Bosons with three-body repulsion on the cross-linked ladder at filling 1/2

Each site of the infinite cross-linked ladder (two legs, with both diagonals in every square) holds any number of bosons, n = b†b. A site has 2 leg bonds, 1 rung bond and 2 diagonal bonds.
H = −Σ_leg K_ij − Σ_rung K_ij − 2 Σ_diagonal K_ij + Σ u_i, with K_ij = b_i†b_j + h.c. and u = (5/3)n(n − 1)(n − 2).
Bound e, the lowest energy per site at mean density ⟨n⟩ = 1/2.

Bounds and percentage ranges are rounded outwards (lower ends down, upper ends up). Gaps and other percentages come from the printed numbers.

Anderson's bound writes H as a sum of overlapping cluster Hamiltonians h, each at least its lowest level. A chemical potential handles the density: replacing u by v = u + 7n shifts e by 3.5. Each h conserves N = Σ n, so small N can be diagonalized (levels at or near the minimum are rounded down, to certified floors). For the tail of large N, h is bounded by a sum of one-site floors, since ±K_ij ≤ n_i + n_j.
A leg bond has h = −K₁₂ + (1/7)(v₁ + v₂). On |1, 1⟩, |2, 0⟩ (symmetrized) it is [2, −2; −2, 2]. For N = 0…2 the lowest levels are 0, −0.0001, −0.0001. For whole n the floor is (5/21)n³ − (5/7)n² + (10/21)n ≥ 0 on each end, so h ≥ 0 for all N.
A rung bond has the same h as a leg bond.
A diagonal bond has 2 times the h of a leg bond.
So e ≥ −3.5 − 0.0001 + 1/2 × (−0.0001) − 0.0002 ≥ −3.501.

For the star of bonds around a site, let h be 0.54u + 3.4n at the centre, plus the mean of 0.13u + 0.97n − K over its 2 leg neighbours, plus 0.07u + 0.48n − 0.5K for its rung neighbour, plus the mean of 0.26u + 1.94n − 2K over its 2 diagonal neighbours. For N = 0…6 the lowest levels are 0, −0.035, −0.071, −0.0742, −0.031, 0.067, 0.227, and none is below 0.456 from there to N = 12. For whole n the floor is 0.9n³ − 2.7n² + 1.7n ≥ 0.6n − 1.4 on the centre, (13/120)n³ − 0.325n² + (121/600)n ≥ 0.6n − 1.23 on each of 2 tips, (7/60)n³ − 0.35n² + (16/75)n ≥ 0.6n − 1.24 on one tip and (13/60)n³ − 0.65n² + (121/300)n ≥ 0.6n − 1.26 on each of 2 tips, so h ≥ 0.6N − 7.62, which is at least 0.18 from N = 13 on. The stars add up to H with u replaced by u + 6.79n, so e ≥ −3.395 − 0.0742 ≥ −3.470.

Trial states bound e from above. The best Gutzwiller product of one-site states that was found has probabilities P(0), P(1), … ≈ 0.590, 0.325, 0.079, 0.006, <0.001, … with |⟨b⟩| = 0.70. From its unrounded amplitudes, on-site energy 0.063 and hopping −3.456 give e ≤ −3.393. Products of clusters of 2 sites, holding 1/2 of the diagonal bonds, give −3.396. Matrix-product states of bond dimension 2, 4, 8 and 12 give −3.414, −3.419, −3.419 and −3.420.

In the table, a cluster's bonds first have equal weights within a class, each with its share of its ends. Then each u, n and bond gets its own weight. The chemical potential is optimized for every entry. Sectors up to the listed N (lower for a row's smaller clusters) are certified one by one, on symmetric states, which hold the lowest level by Perron–Frobenius. A double star is a bond and every bond that touches it. A star's rim is the bonds among its tips. 'With all neighbours' adds every adjacent site, and all bonds among them. A 4-clique is four mutually bonded sites, and also counts as two triangles on one bond. An asterisk means that the tail's floor is reached, so a higher N could do better. Gaps from the reweighted bounds to −3.420 are relative to T = 3.46, the size of the hopping energy in the matrix-product state.
clusters | sites | N ≤ | states in the largest sector | e ≥ (equal) | e ≥ (reweighted) | gap | seconds
bonds | 2, 2, 2 | 24 | 13 | −3.501 | −3.501 | 2.3% | 0.2
triangles | 3 | 6 | 28 | −3.501 | −3.501 | 2.3% | 0.1
4-cliques | 4 | 9 | 55 | −3.501 | −3.501 | 2.3% | 0.1
two triangles on one bond | 4, 4, 4 | 9 | 125 | −3.501 | −3.501 | 2.3% | 0.5
stars | 6 | 12 | 2100 | −3.470 | −3.470 | 1.4% | 1
stars with their rims | 6 | 12 | 1596 | −3.470 | −3.470 | 1.4% | 0.9
double stars | 8, 6, 8 | 16 | 122661 | −3.464* | −3.453* | 0.95% | 160
triangles with all neighbours | 8 | 16 | 61413 | −3.454 | −3.453* | 0.95% | 35
bonds with all neighbours | 8, 6 | 16 | 61413 | −3.460 | −3.453* | 0.95% | 34
sections 5 sites long | 10 | 12 | 73766 | −3.501* | −3.501* | 2.3% | 18

For the triangles with all neighbours, leaving the weights of n, of u or of the bonds unoptimized gives −3.453, −3.453 or −3.454. With all weights free, also making equivalent sites agree on every P(n) up to n = 4 adds nothing visible. Thus −3.453 ≤ e ≤ −3.420, and the Gutzwiller bound is too high by 0.78% to 1.8% of T.

With the hopping scaled by s, using reweighted stars with their rims:
s | e ≥ | Gutzwiller e ≤ | its largest |⟨b⟩|
1/4 | −0.860 | −0.825 | 0.69
1/2 | −1.727 | −1.673 | 0.70
3/4 | −2.598 | −2.531 | 0.70
5/4 | −4.342 | −4.259 | 0.70
3/2 | −5.216 | −5.126 | 0.70
2 | −6.963 | −6.864 | 0.71
As e is concave in s, the true hopping energy at s = 1 is at least (−6.963 + 3.42)/1 = −3.543 and at most (−3.42 + 0.86)/0.75 < −3.413.